Where Temple's bound loses for ¹Σ⁺, ³Σ⁺ and ³Π in Be₂H⁷⁺ (line with spacings R and 2R, R = 0.8 bohr)

Two electrons move in the continuum around fixed nuclei: H, Be(1) and Be(2) lie on a line in that order, with spacings R and 2R, where R = 0.8. In atomic units Ĥ = h₁ + h₂ + 1/r₁₂, with h = −∇²/2 − 1/r_H − 4/r_Be(1) − 4/r_Be(2). Energies omit the nuclear repulsion, 4/0.8 + 16/1.6 + 4/2.4 ≈ 16.667. The point group is C∞v, of whose rotations about the z axis only multiples of 45° are used to sort the states. In each of the sectors ¹Σ⁺ (totally symmetric), ³Σ⁺ and ³Π (transforming like x), the levels are E₀ ≤ E₁ ≤ …, with each multiplet counted once. How is a trial function's residual spread over kinetic energy, and what does weighting it gain?

Bounds are rounded outwards (lower ones and ρ down, upper ones up), and gaps and percentages come from the printed numbers. Gaps, w and w·m are rounded up, and shares of ‖r‖² down.

Certified lower bounds on the levels of h include −11.767 (1σ), −10.932 (2σ), −5.804 (3σ), −5.268 (1π), −4.988 (4σ) and −4.266 (2π). Their sums bound the levels of Ĥ, as the repulsion is positive. Bazley's projection, 1/r₁₂ ≥ (Q r₁₂ Q)⁻¹ with Q spanned by the pairs of 33 orbitals, restores part of it:

sector | some low configurations without repulsion | Bazley's E₀ ≥ | Bazley's E₁ ≥
¹Σ⁺ | (1σ)² −23.534, 1σ 2σ −22.699, (2σ)² −21.864 | −22.113 | −21.330
³Σ⁺ | 1σ 2σ −22.699, 1σ 3σ −17.571, 1σ 4σ −16.755 | −22.065 | −16.604
³Π | 1σ 1π −17.035, 2σ 1π −16.200, 1σ 2π −16.033 | −16.190 | −15.523

For a normalized ψ of K symmetrized correlated Gaussians, λ = ⟨Ĥ⟩ is an upper bound and r = (Ĥ − λ)ψ is the residual. If λ < ρ ≤ E₁, then (Ĥ − E₀)(Ĥ − ρ) ≥ 0, which gives Temple's E₀ ≥ λ − ‖r‖²/(ρ − λ). Even with half its kinetic energy, h is certified to stay above −23. So with T the electrons' kinetic energy and any s > 0, Ĥ + c ≥ (T + s)/2 for c = 46 + s/2. Dividing the product by Ĥ + c discounts the residual's short wavelengths, and gives the weighted bound E₀ ≥ λ − μ(ρ + c)/(ρ − λ) for a certified μ ≥ 2⟨r|(T + s)⁻¹|r⟩. Both norms are rounded up far enough to cover the rounding of λ.

Both norms come from m(t) = ⟨r|exp(−tT)|r⟩, in which kinetic energies above about 1/t are damped: ‖r‖² = m(0), and μ must be at least 2∫exp(−st)m(t)dt over t > 0. That integrand is convex, so trapezoids overestimate it, and any μ ≥ Σ w·m will do. The weight w is exp(−st) times the lengths of the intervals beside t, with 2/s for the unbounded one. Each sector's first table has m for several bases, and that sum for the largest, all rounded up. Its second compares some smaller bases' gaps with their error, estimated by the height δ of their λ above the best one.

¹Σ⁺ has ρ = −21.33, s = 10 and c = 51:

t | m, K = 16 | m, K = 64 | m, K = 256 | w | w·m
0 | 44.7 | 8.89 | 1.46 | 2.00×10⁻⁷ | 2.92×10⁻⁷
2×10⁻⁷ | not computed | not computed | 0.176 | 1.00×10⁻⁶ | 1.76×10⁻⁷
1×10⁻⁶ | not computed | not computed | 0.0459 | 4.80×10⁻⁶ | 2.21×10⁻⁷
5×10⁻⁶ | not computed | 1.73 | 0.0137 | 1.90×10⁻⁵ | 2.61×10⁻⁷
2×10⁻⁵ | not computed | 0.659 | 0.00518 | 9.50×10⁻⁵ | 4.93×10⁻⁷
0.0001 | 10.9 | 0.223 | 0.00168 | 0.000480 | 8.07×10⁻⁷
0.0005 | 3.21 | 0.0681 | 0.000533 | 0.00190 | 1.02×10⁻⁶
0.002 | 1.06 | 0.0207 | 0.000180 | 0.00932 | 1.68×10⁻⁶
0.01 | 0.207 | 0.00464 | 3.55×10⁻⁵ | 0.0435 | 1.55×10⁻⁶
0.05 | 0.0398 | 0.000673 | 3.83×10⁻⁶ | 0.116 | 4.45×10⁻⁷
0.2 | 0.00683 | 9.05×10⁻⁵ | 3.37×10⁻⁷ | 0.0474 | 1.60×10⁻⁸

The sum is at most 6.97×10⁻⁶. With μ = 6.97×10⁻⁶ and λ = −22.093771 the gap is 6.97×10⁻⁶·29.67/0.763771 ≤ 0.000271, against Temple's 1.46/0.763771 ≤ 1.92. So E₀ ∈ [−22.094042, −22.093771].

K | λ | δ | ‖r‖² | μ | Temple gap/δ | weighted gap/δ
8 | −22.004 | 0.0898 | 71.5 | 0.123 | 1181 | 60
16 | −22.072 | 0.0218 | 44.7 | 0.0397 | 2763 | 73

³Σ⁺ has ρ = −16.604, s = 10 and c = 51:

t | m, K = 16 | m, K = 64 | m, K = 256 | w | w·m
0 | 30.5 | 6.94 | 1.19 | 2.00×10⁻⁷ | 2.38×10⁻⁷
2×10⁻⁷ | not computed | not computed | 0.0668 | 1.00×10⁻⁶ | 6.68×10⁻⁸
1×10⁻⁶ | not computed | not computed | 0.0116 | 4.80×10⁻⁶ | 5.57×10⁻⁸
5×10⁻⁶ | not computed | 0.699 | 0.00334 | 1.90×10⁻⁵ | 6.35×10⁻⁸
2×10⁻⁵ | 11.6 | 0.204 | 0.00147 | 9.50×10⁻⁵ | 1.40×10⁻⁷
0.0001 | 4.11 | 0.0571 | 0.000590 | 0.000480 | 2.84×10⁻⁷
0.0005 | 1.45 | 0.0178 | 0.000220 | 0.00190 | 4.18×10⁻⁷
0.002 | 0.438 | 0.00551 | 7.67×10⁻⁵ | 0.00932 | 7.15×10⁻⁷
0.01 | 0.0969 | 0.00135 | 1.29×10⁻⁵ | 0.0435 | 5.62×10⁻⁷
0.05 | 0.0214 | 0.000214 | 1.30×10⁻⁶ | 0.116 | 1.51×10⁻⁷
0.2 | 0.00393 | 2.32×10⁻⁵ | 1.45×10⁻⁷ | 0.0474 | 6.88×10⁻⁹

The sum is at most 2.71×10⁻⁶. With μ = 2.71×10⁻⁶ and λ = −22.0536887 the gap is 2.71×10⁻⁶·34.396/5.4496887 ≤ 0.0000172, against Temple's 1.19/5.4496887 ≤ 0.219. So E₀ ∈ [−22.0537059, −22.0536887].

K | λ | δ | ‖r‖² | μ | Temple gap/δ | weighted gap/δ
2 | −20.613 | 1.44 | 148 | 2.25 | 26 | 13
4 | −21.707 | 0.347 | 128 | 0.673 | 72 | 13
8 | −21.993 | 0.0607 | 70.8 | 0.116 | 216 | 12
32 | −22.0525 | 0.00119 | 16.5 | 0.00268 | 2545 | 14
64 | −22.05358 | 0.000109 | 6.94 | 0.000266 | 11683 | 15

³Π has ρ = −15.523, s = 10 and c = 51 (its Gaussians also reach ³Φ, which Bazley's bound puts above −13.867):

t | m, K = 16 | m, K = 64 | m, K = 256 | w | w·m
0 | 19.7 | 7.46 | 1.27 | 5.00×10⁻⁶ | 6.35×10⁻⁶
5×10⁻⁶ | not computed | not computed | 0.0876 | 2.00×10⁻⁵ | 1.76×10⁻⁶
2×10⁻⁵ | not computed | 1.10 | 0.0390 | 9.50×10⁻⁵ | 3.71×10⁻⁶
0.0001 | 4.74 | 0.317 | 0.0144 | 0.000480 | 6.92×10⁻⁶
0.0005 | 2.13 | 0.0938 | 0.00472 | 0.00190 | 8.97×10⁻⁶
0.002 | 0.863 | 0.0353 | 0.00165 | 0.00932 | 1.54×10⁻⁵
0.01 | 0.230 | 0.00855 | 0.000419 | 0.0435 | 1.83×10⁻⁵
0.05 | 0.0497 | 0.00130 | 7.53×10⁻⁵ | 0.116 | 8.74×10⁻⁶
0.2 | 0.00749 | 0.000149 | 8.59×10⁻⁶ | 0.0474 | 4.08×10⁻⁷

The sum is at most 7.06×10⁻⁵. With μ = 7.06×10⁻⁵ and λ = −16.16650 the gap is 7.06×10⁻⁵·35.477/0.64350 ≤ 0.00390, against Temple's 1.27/0.64350 ≤ 1.98. So E₀ ∈ [−16.17040, −16.16650].

K | λ | δ | ‖r‖² | μ | Temple gap/δ | weighted gap/δ
2 | −15.669 | 0.498 | 72.9 | 0.595 | 1003 | 290
4 | −15.935 | 0.232 | 51.7 | 0.232 | 541 | 86
8 | −16.089 | 0.0775 | 33.1 | 0.0932 | 755 | 75
16 | −16.145 | 0.0215 | 19.7 | 0.0325 | 1473 | 86

At most 2.72 m(t) of ‖r‖² can lie at kinetic energies T < 1/t, so the rest lies higher. That share is shown for the largest basis, using a lower bound on its ‖r‖². The table also gives the factors by which the error and the two norms fall as K grows, and the enclosure's width relative to the ionization energy (the ion's ground energy, from a separate trial function, less this level's upper bound: −11.763 + 22.093 = 10.330 for ¹Σ⁺, −11.763 + 22.053 = 10.290 for ³Σ⁺, −11.763 + 16.166 = 4.403 for ³Π).

sector | share of ‖r‖² | K | δ falls by | μ by | ‖r‖² by | width | seconds for the largest basis
¹Σ⁺ | 1 − 2.72·0.0459/1.45 ≥ 91% at T > 1000000 | 8 → 16 | 4.1 | 3.1 | 1.6 | 0.0026% | 46
³Σ⁺ | 1 − 2.72·0.0668/1.18 ≥ 84% at T > 5000000 | 8 → 64 | 557 | 436 | 10 | 0.00017% | 51
³Π | 1 − 2.72·0.0876/1.26 ≥ 81% at T > 200000 | 4 → 16 | 11 | 7.1 | 2.6 | 0.089% | 78